30 free fermions in a floor plan of eight rectangles

· A · · ·
· B C D ·
E F · G H

The lettered columns are 2, 2, 1, 2 and 1 wide, and the rows, from the top, 1, 1 and 3 high. Spinless fermions fill the lowest 30 levels λₙ of the continuum −∇² in their union, which has hard walls. Bound each level and the total energy. How evenly do they spread?

Bounds are rounded outwards (lower ones down, upper ones up). Gaps and percentages come from the printed bounds.

With area 28, the Li–Yau bound on the sum is 2π×30²/28 ≥ 201.9. Cutting the region into rectangles, and freeing each side that isn't entirely wall, lowers every level. A rectangle's levels are π² times the sum of (half-waves/length)² along x and y:

piece | size | hard on | levels/π²
AB | 2×2 | left, top | (1/4)² + (1/4)² = 1/8; (1/4)² + (3/4)² = 5/8; (3/4)² + (1/4)² = 5/8; (3/4)² + (3/4)² = 9/8; too high: (1/4)² + (5/4)² = 13/8
C | 1×1 | bottom, top | 0 + 1 = 1; too high: 1 + 1 = 2
D | 2×1 | right, top | (1/4)² + (1/2)² = 5/16; (3/4)² + (1/2)² = 13/16; too high: (5/4)² + (1/2)² = 29/16
EF | 4×3 | left, right, bottom | (1/4)² + (1/6)² = 13/144; (1/2)² + (1/6)² = 5/18; (1/4)² + (1/2)² = 5/16; (1/2)² + (1/2)² = 1/2; (3/4)² + (1/6)² = 85/144; (1/4)² + (5/6)² = 109/144; (3/4)² + (1/2)² = 13/16; (1/2)² + (5/6)² = 17/18; 1 + (1/6)² = 37/36; 1 + (1/2)² = 5/4; (3/4)² + (5/6)² = 181/144; (1/4)² + (7/6)² = 205/144; (5/4)² + (1/6)² = 229/144; (1/2)² + (7/6)² = 29/18; too high: 1 + (5/6)² = 61/36
GH | 3×3 | left, right, bottom | (1/3)² + (1/6)² = 5/36; (1/3)² + (1/2)² = 13/36; (2/3)² + (1/6)² = 17/36; (2/3)² + (1/2)² = 25/36; (1/3)² + (5/6)² = 29/36; 1 + (1/6)² = 37/36; (2/3)² + (5/6)² = 41/36; 1 + (1/2)² = 5/4; (1/3)² + (7/6)² = 53/36; too high: 1 + (5/6)² = 61/36

Hard partitions raise every level:

piece | size | levels/π²
AB | 2×2 | (1/2)² + (1/2)² = 1/2; (1/2)² + 1 = 5/4; 1 + (1/2)² = 5/4; 1 + 1 = 2; too high: (1/2)² + (3/2)² = 5/2
CD | 3×1 | (1/3)² + 1 = 10/9; (2/3)² + 1 = 13/9; 1 + 1 = 2; too high: (4/3)² + 1 = 25/9
EF | 4×3 | (1/4)² + (1/3)² = 25/144; (1/2)² + (1/3)² = 13/36; (1/4)² + (2/3)² = 73/144; (3/4)² + (1/3)² = 97/144; (1/2)² + (2/3)² = 25/36; (3/4)² + (2/3)² = 145/144; (1/4)² + 1 = 17/16; 1 + (1/3)² = 10/9; (1/2)² + 1 = 5/4; 1 + (2/3)² = 13/9; (3/4)² + 1 = 25/16; (5/4)² + (1/3)² = 241/144; (1/4)² + (4/3)² = 265/144; 1 + 1 = 2; too high: (5/4)² + (2/3)² = 289/144
GH | 3×3 | (1/3)² + (1/3)² = 2/9; (1/3)² + (2/3)² = 5/9; (2/3)² + (1/3)² = 5/9; (2/3)² + (2/3)² = 8/9; (1/3)² + 1 = 10/9; 1 + (1/3)² = 10/9; (2/3)² + 1 = 13/9; 1 + (2/3)² = 13/9; (1/3)² + (4/3)² = 17/9; (4/3)² + (1/3)² = 17/9; 1 + 1 = 2; too high: (2/3)² + (4/3)² = 20/9

Crouzeix–Raviart levels μₙ on triangles of diameter at most h give 1/λₙ ≤ 1/μₙ + (0.1893h)² (Liu). This proves λ₃₆ ≥ 20.5, which lets the Lehmann–Goerisch method turn 35 piecewise polynomial Ritz functions into lower bounds. Level by level, there are four lower bounds and two upper ones:

n | ≥ cut | ≥ enclosing 8×5 box | ≥ Liu | ≥ Lehmann | ≤ Ritz | ≤ partitioned
1 | 0.89 | 0.54 | 1.54 | 1.55388 | 1.55390 | 1.72
2 | 1.23 | 1.01 | 1.93 | 1.94005 | 1.94007 | 2.20
3 | 1.37 | 1.73 | 2.88 | 2.90815 | 2.90817 | 3.57
4 | 2.74 | 1.78 | 3.73 | 3.75525 | 3.75526 | 4.94
5 | 3.08 | 2.19 | 3.98 | 4.01036 | 4.01038 | 5.01
6 | 3.08 | 2.86 | 4.82 | 4.85699 | 4.85701 | 5.49
7 | 3.56 | 2.96 | 5.37 | 5.40500 | 5.40501 | 5.49
8 | 4.66 | 3.70 | 6.26 | 6.30350 | 6.30351 | 6.65
9 | 4.93 | 4.04 | 6.55 | 6.60407 | 6.60409 | 6.86
10 | 5.82 | 4.16 | 6.56 | 6.61646 | 6.61648 | 8.78
11 | 6.16 | 4.25 | 8.12 | 8.20194 | 8.20196 | 9.94
12 | 6.16 | 4.94 | 8.63 | 8.72348 | 8.72351 | 10.49
13 | 6.85 | 5.43 | 8.66 | 8.80682 | 8.80691 | 10.97
14 | 7.47 | 5.94 | 9.60 | 9.73039 | 9.73046 | 10.97
15 | 7.95 | 6.02 | 9.97 | 10.10835 | 10.10842 | 10.97
16 | 8.01 | 6.47 | 10.76 | 10.88203 | 10.88207 | 10.97
17 | 8.01 | 6.93 | 10.80 | 10.91585 | 10.91589 | 12.34
18 | 9.32 | 7.13 | 10.88 | 11.00208 | 11.00213 | 12.34
19 | 9.86 | 7.40 | 11.78 | 11.93750 | 11.93758 | 12.34
20 | 10.14 | 7.70 | 12.14 | 12.28629 | 12.28634 | 14.26
21 | 10.14 | 7.95 | 12.86 | 13.04337 | 13.04350 | 14.26
22 | 11.10 | 8.78 | 13.32 | 13.51919 | 13.51937 | 14.26
23 | 11.24 | 9.10 | 13.95 | 14.14284 | 14.14295 | 14.26
24 | 12.33 | 9.13 | 14.51 | 14.72861 | 14.72878 | 15.43
25 | 12.33 | 10.02 | 14.72 | 14.95057 | 14.95100 | 16.52
26 | 12.40 | 10.17 | 15.74 | 15.99873 | 15.99912 | 18.17
27 | 14.05 | 10.26 | 16.14 | 16.42077 | 16.42146 | 18.65
28 | 14.53 | 10.48 | 16.54 | 16.81932 | 16.82012 | 18.65
29 | 15.69 | 11.10 | 16.92 | 17.24041 | 17.24125 | 19.74
30 | 15.90 | 11.25 | 17.85 | 18.20273 | 18.20536 | 19.74

Below, bracketing sums the cut and partitioned columns, and the finer Liu row and the last row sum theirs. The other rows are separate runs. Rows with a polynomial degree use Lehmann–Goerisch and Ritz, on meshes that are plain or graded towards the re-entrant corners. Liu's totals are compared with the last upper bound.

method | size | total ≥ | total ≤ | gap/upper | time
bracketing | 5 and 4 pieces | 241 | 336 | 28% | –
Liu, h = 0.56 | 636 edges | 251.1 | – | 17% | 0.1 s
Liu, h = 0.14 | 10608 edges | 297.5 | – | 1.4% | 2.5 s
degree 2 | 189 functions | no bound, as Ritz value 35 is 23.12 | 322.0 | – | 20 ms
degree 3 | 451 functions | 277 | 304 | 8.9% | 60 ms
degree 3, graded | 979 functions | 285 | 303 | 5.9% | 0.1 s
degree 5, graded | 4311 functions | 301.6149 | 301.6221 | 0.0024% | 0.5 s

A uniform gas would have 1.07 particles per unit area. The trial determinant has these densities, uncertified and rounded one by one:

   · 0.87    ·    ·    ·
   · 1.24 0.96 0.99    ·
1.05 1.18    · 1.14 0.88